Inner projections for two electrons on a sphere, with screened Coulomb repulsion

Two electrons on the surface of a sphere in ℝ³ have H = −½(∇₁² + ∇₂²) + V, with V = 30/(r + r³) along the chord r, for unit radius. E is the lowest level of symmetry ³P°, whose states are functions of r times z₁ − z₂.

Bounds are rounded outwards (lower ones down, upper ones up). Gaps come from the printed numbers.

Write the state as f(r) times the free state with orbital momenta 0 and 1. On f, H = 1 + K + V, and means ⟨…⟩ have the weight r³ on [0, 2]. Here Krᵏ = ¼k(k + 4) rᵏ − k(k + 2) rᵏ⁻², so Kr = −3/r + (5/4)r and Kr² = −8 + 3r². Its levels are 0, 3, 8, 15, … ⟨Krᵏ⟩ = 0 and ⟨r⟩ = 8/5 give ⟨r⁻¹⟩ = 2/3, ⟨r²⟩ = 8/3, ⟨r³⟩ = 32/7, ⟨r⁴⟩ = 8, ⟨r⁵⟩ = 128/9, ⟨r⁶⟩ = 128/5 and ⟨r⁷⟩ = 512/11.

Schwarz's inequality gives V ≥ |g⟩⟨g|/⟨g²/V⟩ for any g. Choosing g = (K − ε)f makes this weaker repulsion solvable: it lifts as many of K's levels above ε as the quadratic form G = ⟨fg⟩ + ⟨g²/V⟩ has negative directions. Try f = 1 + 10r, with Kf = −30/r + (25/2)r and 1/V = (r + r³)/30:
⟨f²⟩ = ⟨1 + 20r + 100r²⟩ = 1 + 32 + 800/3 = 899/3
⟨f Kf⟩ = ⟨−30/r − 300 + (25/2)r + 125r²⟩ = −20 − 300 + 20 + 1000/3 = 100/3
⟨(r + r³)f²⟩ = ⟨r + 20r² + 101r³ + 20r⁴ + 100r⁵⟩ = 8/5 + 160/3 + 3232/7 + 160 + 12800/9 = 661144/315
⟨(r + r³)f Kf⟩ = ⟨−30 − 300r − (35/2)r² − 175r³ + (25/2)r⁴ + 125r⁵⟩ = 4690/9
⟨(r + r³)(Kf)²⟩ = ⟨900/r + 150r − (2375/4)r³ + (625/4)r⁵⟩ = 600 + 240 − 19000/7 + 20000/9 = 21920/63.
So G ≈ 44.9312 − 334.407ε + 69.9623ε², negative from 0.138 to 4.641. K's next level is 3, so this proves only E − 1 ≥ 3.

At ε = 4.558, two levels must be lifted:
f = 1 + 0.38r − 0.53r²
g = −1.14/r − 0.318 − 1.25704r + 0.82574r²
⟨fg⟩ ≈ −0.3926
⟨g²/V⟩ ≈ 0.1290;
f = 1 − 3.1r + 2.6r²
g = 9.3/r − 25.358 + 10.2548r − 4.0508r²
⟨fg⟩ ≈ ⟨9.3/r − 54.188 + 113.0446r − 101.77148r² + 39.21996r³ − 10.53208r⁴⟩ ≈ −43.4726
⟨g²/V⟩ ≈ ⟨2.883/r − 15.72196 + 30.675248r − 35.569537r² + 38.145625r³ − 22.61692r⁴ + 10.900343r⁵ − 2.7693429r⁶ + 0.54696602r⁷⟩ ≈ 43.4637.
G ≈ [[−0.2636, −0.00696], [−0.00696, −0.0089]] is negative definite, so E − 1 ≥ 4.558. Bazley's projection on 1, 2, 4 and 8 of K's eigenfunctions gives 3.000, 4.547, 4.562944 and 4.562971679.

Building f from the first n of 1, r, r², …, with Rayleigh–Ritz in the same, encloses E − 1. Gaps are relative to V's shift of this level, about 4.56.
n | lower | upper | gap | time
2 | 4.47 | 4.77 | 6.6% | 10 ms
3 | 4.558 | 4.570 | 0.26% | 20 ms
4 | 4.562963 | 4.562976 | 0.00029% | 20 ms
6 | 4.56297139 | 4.56297181 | 9.2×10⁻⁶% | 30 ms
8 | 4.56297168083 | 4.56297168181 | 2.1×10⁻⁸% | 40 ms
So 5.56297168083 ≤ E ≤ 5.56297168181.